From DQG towards DQG+T1+T2, one inequality at a time: H₃NSH⁺, (8e, 8o)

The model geometry is Cs, with these bond lengths in Å: N–S 1.81; N–H1, N–H2 1.03; N–H3 1.03; S–H4 1.35. Angles: H3–N–S 107°, H1–N–S 112°, H4–S–N 93°. Dihedrals: H1–N–S–H4 62°, H3–N–S–H4 180°. H is the Coulomb Hamiltonian of 8 electrons in the 8 natural orbitals of a ¹A′ CASSCF/cc-pVDZ solution, with 9 inner orbitals (7 a′, 2 a″) kept full. This finite model is defined by its integrals in double precision, and its lower bounds say nothing about the continuum.

Orbitals (Cs labels; main atomic weights):
1 (a′): σ(N–H1, N–H2); N 2p 34%, H1/H2 1s 28%, N 2s 26%
2 (a″): σ(N–H1, N–H2); N 2p 65%, H1/H2 1s 33%
3 (a′): σ(S–H4); S 3p 51%, H4 1s 33%
4 (a′): σ(N–S); N 2p 53%, S 3p 32%
5 (a′): σ*(N–S); S 3p 51%, N 2p 23%, non-valence 14%
6 (a′): σ*(S–H4); H4 1s 52%, S 3p 37%
7 (a″): σ*(N–H1, N–H2); H1/H2 1s 60%, N 2p 29%, non-valence 10%
8 (a′): σ*(N–H1, N–H2); H1/H2 1s 56%, N 2p 17%, non-valence 11%

The determinant Φ with occupations |22220000⟩ lies at −454.0393 hartree. E is H's lowest singlet eigenvalue, in millihartree (mEh) from there, and −E will be called the correlation energy. Starting from the DQG lower bound, how much does each short violated inequality of type T1 or T2 buy?

Energy bounds are rounded outwards (lower ones down, upper ones up). The gaps and percentages that follow come from the printed numbers.

⟨H⟩ is linear in the one- and two-electron density matrices (the moments), so its minimum under conditions that every state obeys is a lower bound, here certified in interval arithmetic. The minimizing moments are called the optimum. With annihilators a, occupations n = a†a and their total N, ⟨B†B⟩ ≥ 0 for any linear combination B of monomials aa (D), a†a† (Q) or a†a (G). For aaa (T1) or a†aa (T2), the three-electron terms cancel in ⟨B†B + BB†⟩ ≥ 0. The moments are spin-invariant, and obey the sum rules ⟨X(N − 8)⟩ = ⟨XS_z⟩ = 0 for X = 1 or a†a.

Full CI (924 ¹A′ functions) gives a state Ψ with the leading weights |22220000⟩ 0.954, |22202000⟩ 0.0090, |22020200⟩ 0.0071, |11220011⟩ 0.0055, |20220020⟩ 0.0042, |21211010⟩ 0.0037 and occupations 1.982, 1.978, 1.977, 1.970, 0.030, 0.023, 0.021, 0.020. Ψ proves E ≤ −93.7571 and is numerically exact, so a lower bound's gap to that is its own slack. DQG gives E ≥ −99.38, a gap of 6.0% of the correlation energy, and DQG+T1+T2 gives E ≥ −93.9527 (0.21%, in 4.2 s). Each step below finds a few monomials that expose a violation in the last optimum, imposes the condition on all their combinations (a small block of its matrix), and minimizes again. Progress is given as a share of the way from DQG to DQG+T1+T2. Moments are uncertified, and those of the DQG optimum include the occupations 1.980, 1.976, 1.975, 1.968, 0.032, 0.024, 0.024, 0.021.

Step 1. The optimum violates T1 on orbitals 2 [σ(N–H1, N–H2)] and 7, 8 [σ*(N–H1, N–H2)]. Take B₁ = a₈↓a₈↑a₇↑ and B₂ = a₇↑a₂↓a₂↑ (braces are anticommutators).
rounded mean of | Ψ | DQG
{B₁†, B₁} = n₇↑n₈↑n₈↓ + (1−n₇↑)(1−n₈↑)(1−n₈↓) = 1 − n₇↑ − n₈↑ − n₈↓ + n₇↑n₈↑ + n₇↑n₈↓ + n₈↑n₈↓ | 0.9782 | 0.9811
{B₂†, B₂} = n₂↑n₂↓n₇↑ + (1−n₂↑)(1−n₂↓)(1−n₇↑) | 0.0014 | 0.0005
{B₁†, B₂} = [n₇↑ + (1−n₇↑)]a†₈↑a†₈↓a₂↓a₂↑ = a†₈↑a†₈↓a₂↓a₂↑ | −0.0299 | −0.0378
In the last column the cross term's size exceeds the Cauchy–Schwarz limit √(0.9811×0.0005) = 0.0221. For B = B₁ + 18B₂, ⟨B†B + BB†⟩ = 0.9811 + 324×0.0005 − 36×0.0378 = −0.2177, against 0.3554 in Ψ. Then E ≥ −99.33, up by 0.05, and 0.9% of the way.

Step 2. The optimum violates T1 on orbitals 4 [σ(N–S)], 5 [σ*(N–S)] and 6 [σ*(S–H4)]. Take B₁ = a₅↓a₅↑a₄↑ and B₂ = a₆↓a₅↑a₄↑.
rounded mean of | Ψ | after step 1
{B₁†, B₁} = n₄↑n₅↑n₅↓ + (1−n₄↑)(1−n₅↑)(1−n₅↓) = 1 − n₄↑ − n₅↑ − n₅↓ + n₄↑n₅↑ + n₄↑n₅↓ + n₅↑n₅↓ | 0.0024 | 0.0020
{B₂†, B₂} = n₄↑n₅↑n₆↓ + (1−n₄↑)(1−n₅↑)(1−n₆↓) | 0.0010 | 0.0001
{B₁†, B₂} = [n₄↑n₅↑ − (1−n₄↑)(1−n₅↑)]a†₅↓a₆↓ = −(1 − n₄↑ − n₅↑)a†₅↓a₆↓ | 0.0004 | 0.0014
In the last column the cross term's size exceeds the Cauchy–Schwarz limit √(0.0020×0.0001) = 0.0004. For B = B₁ − 2B₂, ⟨B†B + BB†⟩ = 0.0020 + 4×0.0001 − 4×0.0014 = −0.0032, against 0.0048 in Ψ. Then E ≥ −99.31, up by 0.02, and 1.3% of the way.

Step 3. The optimum violates T2 on orbitals 1, 2 [σ(N–H1, N–H2)] and 7, 8 [σ*(N–H1, N–H2)]. Take B₁ = a†₁↓a₈↑a₂↑ and B₂ = a†₈↓a₈↑a₇↑.
rounded mean of | Ψ | after step 2
{B₁†, B₁} = (1−n₁↓)n₂↑n₈↑ + n₁↓(1−n₂↑)(1−n₈↑) = n₁↓ − n₁↓n₂↑ − n₁↓n₈↑ + n₂↑n₈↑ | 0.0101 | 0.0106
{B₂†, B₂} = n₇↑n₈↑(1−n₈↓) + (1−n₇↑)(1−n₈↑)n₈↓ | 0.0023 | 0.0006
{B₁†, B₂} = [n₈↑ + (1−n₈↑)]a†₂↑a†₈↓a₇↑a₁↓ = a†₂↑a†₈↓a₇↑a₁↓ | 0.0034 | 0.0038
In the last column the cross term's size exceeds the Cauchy–Schwarz limit √(0.0106×0.0006) = 0.0025. For B = B₁ − 2B₂, ⟨B†B + BB†⟩ = 0.0106 + 4×0.0006 − 4×0.0038 = −0.0022, against 0.0057 in Ψ. Then E ≥ −99.30, up by 0.01, and 1.5% of the way.

Step 4. The optimum violates T1 on orbitals 2 [σ(N–H1, N–H2)] and 7, 8 [σ*(N–H1, N–H2)]. Take B₁ = a₈↓a₈↑a₂↑ and B₂ = a₇↓a₇↑a₂↑.
rounded mean of | Ψ | after step 3
{B₁†, B₁} = n₂↑n₈↑n₈↓ + (1−n₂↑)(1−n₈↑)(1−n₈↓) = 1 − n₂↑ − n₈↑ − n₈↓ + n₂↑n₈↑ + n₂↑n₈↓ + n₈↑n₈↓ | 0.0103 | 0.0106
{B₂†, B₂} = n₂↑n₇↑n₇↓ + (1−n₂↑)(1−n₇↑)(1−n₇↓) | 0.0014 | 0.0007
{B₁†, B₂} = [n₂↑ + (1−n₂↑)]a†₈↑a†₈↓a₇↓a₇↑ = a†₈↑a†₈↓a₇↓a₇↑ | 0.0032 | 0.0038
In the last column the cross term's size exceeds the Cauchy–Schwarz limit √(0.0106×0.0007) = 0.0027. For B = B₁ − 2B₂, ⟨B†B + BB†⟩ = 0.0106 + 4×0.0007 − 4×0.0038 = −0.0018, against 0.0031 in Ψ. Then E ≥ −99.29, up by 0.01, and 1.7% of the way.

Step 5. The optimum violates T1 on orbitals 2 [σ(N–H1, N–H2)], 6 [σ*(S–H4)] and 7 [σ*(N–H1, N–H2)]. For B = a₇↑a₆↑a₂↑, {B†, B} = n₂↑n₆↑n₇↑ + (1−n₂↑)(1−n₆↑)(1−n₇↑) = 1 − n₂↑ − n₆↑ − n₇↑ + n₂↑n₆↑ + n₂↑n₇↑ + n₆↑n₇↑ has the mean 0.0020 in Ψ, but −0.0004 in that optimum. Then E ≥ −99.28, up by 0.01, and 1.8% of the way.

Step 6. The optimum violates T1 on orbitals 2 [σ(N–H1, N–H2)], 5 [σ*(N–S)], 6 [σ*(S–H4)] and 7 [σ*(N–H1, N–H2)]. Take B₁ = a₇↑a₅↑a₂↑ and B₂ = a₇↑a₆↑a₂↑.
rounded mean of | Ψ | after step 5
{B₁†, B₁} = n₂↑n₅↑n₇↑ + (1−n₂↑)(1−n₅↑)(1−n₇↑) = 1 − n₂↑ − n₅↑ − n₇↑ + n₂↑n₅↑ + n₂↑n₇↑ + n₅↑n₇↑ | 0.0018 | 0.0019
{B₂†, B₂} = n₂↑n₆↑n₇↑ + (1−n₂↑)(1−n₆↑)(1−n₇↑) | 0.0020 | 0.0000
{B₁†, B₂} = [n₂↑n₇↑ − (1−n₂↑)(1−n₇↑)]a†₅↑a₆↑ = −(1 − n₂↑ − n₇↑)a†₅↑a₆↑ | 0.0000 | 0.0013
In the last column B₂ has a mean square of about zero, which by Cauchy–Schwarz leaves no room for such a cross term. For B = B₁ − 2B₂, ⟨B†B + BB†⟩ = 0.0019 + 4×0.0000 − 4×0.0013 = −0.0033, against 0.0098 in Ψ. Then E ≥ −99.28, with no visible gain.

Step 7. The optimum violates T1 on orbitals 3 [σ(S–H4)], 4 [σ(N–S)] and 5 [σ*(N–S)]. Take B₁ = a₅↑a₄↓a₄↑ and B₂ = a₅↑a₄↑a₃↓.
rounded mean of | Ψ | after step 6
{B₁†, B₁} = n₄↑n₄↓n₅↑ + (1−n₄↑)(1−n₄↓)(1−n₅↑) = 1 − n₄↑ − n₄↓ − n₅↑ + n₄↑n₄↓ + n₄↑n₅↑ + n₄↓n₅↑ | 0.0012 | 0.0014
{B₂†, B₂} = n₃↓n₄↑n₅↑ + (1−n₃↓)(1−n₄↑)(1−n₅↑) | 0.0022 | 0.0007
{B₁†, B₂} = −[n₄↑n₅↑ − (1−n₄↑)(1−n₅↑)]a†₄↓a₃↓ = (1 − n₄↑ − n₅↑)a†₄↓a₃↓ | 0.0006 | 0.0015
In the last column the cross term's size exceeds the Cauchy–Schwarz limit √(0.0014×0.0007) = 0.0010. For B = B₁ − B₂, ⟨B†B + BB†⟩ = 0.0014 + 0.0007 − 2×0.0015 = −0.0009, against 0.0022 in Ψ. Then E ≥ −99.26, up by 0.02, and 2.2% of the way.

Step 8. The optimum violates T2 on orbitals 3 [σ(S–H4)], 4 [σ(N–S)], 5 [σ*(N–S)] and 6 [σ*(S–H4)]. Take B₁ = a†₆↓a₅↑a₃↑, B₂ = a†₅↓a₆↑a₃↑ and B₃ = a†₅↓a₅↑a₄↑.
rounded mean of | Ψ | after step 7
{B₁†, B₁} = n₃↑n₅↑(1−n₆↓) + (1−n₃↑)(1−n₅↑)n₆↓ = n₆↓ + n₃↑n₅↑ − n₃↑n₆↓ − n₅↑n₆↓ | 0.0223 | 0.0202
{B₂†, B₂} = n₃↑(1−n₅↓)n₆↑ + (1−n₃↑)n₅↓(1−n₆↑) | 0.0025 | 0.0027
{B₃†, B₃} = n₄↑n₅↑(1−n₅↓) + (1−n₄↑)(1−n₅↑)n₅↓ | 0.0012 | 0.0004
{B₁†, B₂} = −[n₃↑ + (1−n₃↑)]a†₅↑a†₅↓a₆↓a₆↑ = −a†₅↑a†₅↓a₆↓a₆↑ | −0.0011 | −0.0038
{B₁†, B₃} = −[n₅↑ + (1−n₅↑)]a†₃↑a†₅↓a₆↓a₄↑ = −a†₃↑a†₅↓a₆↓a₄↑ | 0.0007 | 0.0034
{B₂†, B₃} = [(1−n₅↓) + n₅↓]a†₃↑a†₆↑a₅↑a₄↑ = a†₃↑a†₆↑a₅↑a₄↑ | 0.0007 | 0.0008
For B = B₁ + 2B₂ − 3B₃, the last column gives ⟨B†B + BB†⟩ = 0.0202 + 4×0.0027 + 9×0.0004 − 4×0.0038 − 6×0.0034 − 12×0.0008 = −0.0106, against 0.0261 in Ψ. Then E ≥ −99.14, up by 0.12, and 4.4% of the way.

Some later steps, taken in the same way:
step | type | the block's lowest eigenvalue | E ≥ | of the way | gap over −E
10 | T1 | −0.00047 | −99.09 | 5.3% | 5.7%
15 | T1 | −0.00058 | −99.05 | 6.1% | 5.6%
20 | T1 | −0.00035 | −98.98 | 7.4% | 5.6%
30 | T2 | −0.00060 | −98.70 | 13% | 5.3%
40 | T1 | −0.00025 | −98.53 | 16% | 5.1%

At step 10, withdrawing the block of step 1, 2, 3, 4, 5, 6, 7 or 8 would cost 0.03, 0.01, 0.03, under 0.01, under 0.01, 0.01, under 0.01 or 0.14 mEh. After step 40, the whole matrices still have an eigenvalue of −0.0025 in T1 and −0.0036 in T2.